3-state Potts model on the pyrochlore lattice, with J₁ and J₂

The infinite pyrochlore lattice has sites (0,0,0), (1,1,0), (1,0,1), (0,1,1), repeated with periods (2,2,0), (2,0,2) and (0,2,2), with metric R² = x² + y² + z². Each site has one of 3 colours s, and H = Σ J δ(sᵢ, sⱼ), counting each pair once, with couplings labelled by symmetry class.

class | R² | example | pairs per site
1 | 2 | (0,0,0) to (1,1,0) | 3
2 | 6 | (0,0,0) to (2,−1,1) | 6

Bound the ground-state energy per site, E₀, for (J₁, J₂) = (2, −1), (3, 1) and (−1, 1).

With spatial averages P = ⟨δ(sᵢ, sⱼ)⟩, the energy per site is E = 3J₁P₁ + 6J₂P₂. An inequality that holds in every state of a small cluster can be averaged over all the cluster's symmetry images. That makes it a linear constraint on these moments in any configuration, periodic or not. Below, a, b, c, … are the values on a cluster's sites, in order, and brackets give the classes of their pairs. Each step adds a constraint that the last optimum violates, and minimizes E again. The steps were picked from a wider search, with the final certificate known.

For (2, −1), E = 6P₁ − 6P₂. Term by term, E ≥ −6 at the moments (P₁, P₂) = (0, 1).
On the triangle a (0,0,0), b (1,1,0), c (2,−1,1) [ab in class 1; ac, bc in 2], weights 1, 1, −1 give ⟨Σ N²⟩ = 3 + 2P₁ − 4P₂ ≥ 1, or L₁ = 1 + P₁ − 2P₂ ≥ 0. Here N is the total weight of the sites of one colour, and 3 integers with a given sum have the least Σ N² when as equal as possible. It was −1 at the last optimum; now linear programming gives E ≥ −3 at (0, 1/2).
On the regular tetrahedron a (0,0,0), b (1,1,0), c (1,0,1), d (0,1,1) [all pairs in class 1], unit weights give ⟨Σ N²⟩ = 4 + 12P₁ ≥ 4+1+1, or L₂ = −1 + 6P₁ ≥ 0. It was −1; now E ≥ −5/2 at (1/6, 7/12).
The certificate is E + 5/2 = 3L₁ + (1/2)L₂, in which no term is negative. From above, a search of periodic cells suggests colour 1 at (0,0,0), (3,2,1), (1,3,2), (2,1,3); colour 2 at (2,2,0), (1,0,1), (3,1,2), (0,3,3); otherwise colour 3, with periods (4,0,0), (0,4,0), (0,0,4) (16-site cell). Per cell 8 of 48 and 56 of 96 pairs are alike, which matches the optimum, so E₀ = −5/2.
Relative to the ordering energy (a uniformly random configuration’s energy minus this one’s), 5/2, the gap went 140%, 20%, 0, and dropping one constraint reopens it to 100% (L₁) or 20% (L₂). For general couplings the multipliers are −3J₂ on L₁ and (J₁ + J₂)/2 on L₂. Varying J₂ alone, the proof holds for −2 ≤ J₂ ≤ 0. Below −2 the structure is beaten by colour 1 everywhere, with moments (1, 1). Above 0 it is beaten by colour 1 at (1,0,1); colour 2 at (0,0,0); otherwise colour 3, with periods (2,2,0), (2,0,2), (0,2,2) (4-site cell), with moments (1/6, 1/6).

For (3, 1), E = 9P₁ + 6P₂. With L₁ and L₂, E ≥ 3/2 at (1/6, 0).
On the tetrahedron a (−1,−1,0), b (0,0,0), c (1,0,1), d (0,1,1) [ab, bc, bd, cd in 1; ac, ad in 2], unit weights give ⟨Σ N²⟩ = 4 + 8P₁ + 4P₂ ≥ 4+1+1, or L₃ = −1 + 4P₁ + 2P₂ ≥ 0. It was −1/3; now E ≥ 9/4 at (1/4, 0).
On a (4,0,0), b (1,1,0), c (2,2,0), d (1,0,1), e (4,1,1), f (3,2,1), g (2,0,2) [ae, bc, bd, cf, dg, ef in 1; af, bf, bg, cd, ce, eg, fg in 2; ac, ag, cg, df in a further class 3, with R² = 8; ab, ad, be, de in a further class 4, with R² = 10], weights −1, 2, 1, 1, 1, 1, 2 give ⟨Σ N²⟩ = 13 + 14P₁ + 22P₂ ≥ 9+4+4, or L₄ = −2 + 7P₁ + 11P₂ ≥ 0. It was −1/4; now E ≥ 23/10 at (7/30, 1/30).
On a (2,1,−1), b (1,2,−1), c (0,0,0), d (1,1,0), e (2,2,0), f (2,−1,1), g (1,0,1), k (0,1,1), l (1,−1,2), m (2,0,2), with [ab] for δ(a, b), add these lines, whose means follow the arrows:
  4([bd] + [dg] + [gl]) + 3([ad] + [cd] + [cg] + [de] + [dk] + [fg] + [gk] + [gm]) + 2[ck] + [ab] + [ae] + [be] + [fl] + [fm] + [lm] → 44P₁
  3([bc] + [bk] + [cl] + [kl]) + 2([ac] + [ag] + [cf] + [df] + [dm] + [eg] + [ek] + [km]) → 28P₂
Over 3¹⁰ states the least sum is 12, so L₅ = −3 + 11P₁ + 7P₂ ≥ 0. It was −1/5; now E ≥ 59/24 at (19/72, 1/72).
On a (3,0,−1), b (2,1,−1), c (3,−1,0), d (0,0,0), e (1,1,0), f (2,2,0), g (2,−1,1), k (1,0,1), l (0,1,1), m (3,2,1), o (2,0,2), p (3,1,2), add:
  4[ek] + 2([be] + [bf] + [de] + [dk] + [ef] + [el] + [gk] + [go] + [kl] + [ko]) → 24P₁
  2([bd] + [bk] + [dg] + [eg] + [eo] + [fk] + [fl] + [lo]) + [ae] + [af] + [ag] + [bc] + [bm] + [ck] + [co] + [em] + [fp] + [gp] + [kp] + [mo] → 28P₂
Over 3¹² states the least sum is 8, so L₆ = −2 + 6P₁ + 7P₂ ≥ 0. It was −23/72; now E ≥ 87/35 at (1/5, 4/35).
The certificate is E − 87/35 = (27/35)L₅ + (3/35)L₆. Take colour 1 at (1,0,1); colour 2 at (0,0,0); otherwise colour 3, with periods (2,2,0), (2,0,2), (0,2,2) (4-site cell). Per cell 2 of 12 and 4 of 24 pairs are alike, and the moments are (1/6, 1/6), so 87/35 ≤ E₀ ≤ 5/2. The gap, (3/35)·(1/6) = 1/70, comes from L₆ = 1/6. The search did not close it.
Relative to the ordering energy, 5 − 5/2 = 5/2, the gap went 40%, 10%, 8.0%, 1.7%, 0.57%, and dropping one constraint widens it to 2.5% (L₅) or 1.7% (L₆).

For (−1, 1), E = −3P₁ + 6P₂. With L₁ to L₆, E ≥ −3 at (1, 0).
On (−1,−1,0), (0,0,0), (1,0,1) [ab, bc in 1; ac in 2], weights 1, −1, 1 give ⟨Σ N²⟩ = 3 − 4P₁ + 2P₂ ≥ 1, or L₇ = 1 − 2P₁ + P₂ ≥ 0. It was −1; now E ≥ −3/2 at (1/2, 0).
On a (4,0,0), b (1,1,0), c (2,2,0), d (1,0,1), e (3,1,2) [bc, bd in 1; ae, cd, ce, de in 2; ac, be in 3; ab, ad in 4], weights 1, −1, 2, 1, 2 give ⟨Σ N²⟩ = 11 − 6P₁ + 20P₂ ≥ 4+4+1, or L₈ = 1 − 3P₁ + 10P₂ ≥ 0. It was −1/2; now E ≥ −21/17 at (9/17, 1/17).
On a (1,1,0), b (2,2,0), c (1,0,1), d (0,1,1), e (3,2,1), f (3,1,2), g (0,2,2) [ab, ac, ad, be, cd, dg, ef in 1; ae, ag, bc, bd, bf, cf, cg in 2; af, bg, ce in 3; de, df, eg, fg in 4], weights −1, 2, 1, 1, −1, 1, 1 give ⟨Σ N²⟩ = 10 − 10P₁ + 16P₂ ≥ 4+1+1, or L₉ = 2 − 5P₁ + 8P₂ ≥ 0. It was −3/17; now E ≥ −15/13 at (6/13, 1/26).
On the regular tetrahedron a (0,0,0), b (2,2,0), c (2,0,2), d (0,2,2) [bc, bd, cd in 3; ab, ac, ad in a further class 3′, with R² = 8], unit weights give ⟨Σ N²⟩ = 4 + 6P₃ + 6P₃′ ≥ 4+1+1, or −1 + 3P₃ + 3P₃′ ≥ 0. On the tetrahedron a (4,0,0), b (2,2,0), c (1,0,1), d (3,1,2) [ad, bc, bd, cd in 2; ab in 3; ac in 4], unit weights give ⟨Σ N²⟩ = 4 + 8P₂ + 2P₃ + 2P₄ ≥ 4+1+1, or −1 + 4P₂ + P₃ + P₄ ≥ 0. On a (0,0,0), b (1,1,0), c (2,2,0), d (2,−1,1), e (1,0,1) [ab, ae, bc, be, de in 1; ad, bd, ce in 2; ac in 3′; cd in 4], weights 1, 1, −1, 1, −1 give ⟨Σ N²⟩ = 5 − 6P₁ + 6P₂ − 2P₃′ − 2P₄ ≥ 1, or 2 − 3P₁ + 3P₂ − P₃′ − P₄ ≥ 0. On a (1,1,0), b (2,2,0), c (1,0,1), d (0,1,1), e (3,2,1), f (3,1,2), g (1,3,2) [ab, ac, ad, be, cd, ef in 1; ae, bc, bd, bf, bg, cf, dg, eg in 2; af, ag, ce, fg in 3; cg, de, df in 4], weights −1, 2, 1, 1, −1, 1, 1 give ⟨Σ N²⟩ = 10 − 12P₁ + 20P₂ − 4P₃ + 2P₄ ≥ 4+1+1, or 2 − 6P₁ + 10P₂ − 2P₃ + P₄ ≥ 0. Adding these four with weights 1, 1, 3 and 2 cancels P₃, P₃′ and P₄ and leaves L₁₀ = 8 − 21P₁ + 33P₂ ≥ 0. It was −11/26; now E ≥ −41/37 at (47/111, 1/37).
On the tetrahedron a (4,0,0), b (2,2,0), c (1,0,1), d (3,1,2) [ad, bc, bd, cd in 2; ab in 3; ac in 4], unit weights give ⟨Σ N²⟩ = 4 + 8P₂ + 2P₃ + 2P₄ ≥ 4+1+1, or −1 + 4P₂ + P₃ + P₄ ≥ 0. On a (0,0,0), b (1,1,0), c (2,2,0), d (2,−1,1), e (1,0,1) [ab, ae, bc, be, de in 1; ad, bd, ce in 2; ac in 3′; cd in 4], weights 1, 1, −1, 1, −1 give ⟨Σ N²⟩ = 5 − 6P₁ + 6P₂ − 2P₃′ − 2P₄ ≥ 1, or 2 − 3P₁ + 3P₂ − P₃′ − P₄ ≥ 0. On a (2,1,−1), b (1,2,−1), c (0,0,0), d (1,1,0), e (2,2,0), f (1,0,1), g (0,1,1) [ab, ad, ae, bd, be, cd, cf, cg, de, df, dg, fg in 1; ac, af, bc, bg, ef, eg in 2; ag, bf, ce in 3′], weights 1, 1, 1, −1, 1, 1, 1 give ⟨Σ N²⟩ = 7 + 12P₂ + 6P₃′ ≥ 4+4+1, or −1 + 6P₂ + 3P₃′ ≥ 0. On a (1,1,0), b (2,2,0), c (1,0,1), d (0,1,1), e (3,2,1), f (3,1,2), g (1,3,2) [ab, ac, ad, be, cd, ef in 1; ae, bc, bd, bf, bg, cf, dg, eg in 2; af, ag, ce, fg in 3; cg, de, df in 4], weights −1, 2, 1, 1, −1, 1, 1 give ⟨Σ N²⟩ = 10 − 12P₁ + 20P₂ − 4P₃ + 2P₄ ≥ 4+1+1, or 2 − 6P₁ + 10P₂ − 2P₃ + P₄ ≥ 0. Adding these four with weights 2, 3, 1 and 1 cancels P₃, P₃′ and P₄ and leaves L₁₁ = 5 − 15P₁ + 33P₂ ≥ 0. It was −17/37; now E ≥ −23/22 at (1/2, 5/66).
The certificate is E + 23/22 = (1/22)L₁₀ + (3/22)L₁₁. Take colour 1 where z ≡ 0 mod 3; colour 2 for 1; otherwise colour 3 (12-site cell). Per cell 12 of 36 and 0 of 72 pairs are alike, and the moments are (1/3, 0), so −23/22 ≤ E₀ ≤ −1. The gap, (1/22)·1 = 1/22, comes from L₁₀ = 1. The search did not close it.
Relative to the ordering energy, 1 + 1 = 2, the gap went 100%, 25%, 12%, 7.7%, 5.4%, 2.3%, and dropping one constraint widens it to 2.9% (L₁₀) or 5.4% (L₁₁). The simpler choice of colour 1 at (1,0,1); colour 2 at (0,0,0); otherwise colour 3, with periods (2,2,0), (2,0,2), (0,2,2) (4-site cell) has moments (1/6, 1/6), so the certificate's nonzero terms are L₁₀ = 10 and L₁₁ = 8, and it lies (1/22)·10 + (3/22)·8 = 17/11 above the lower bound.

The searches whose results were kept took 1 s.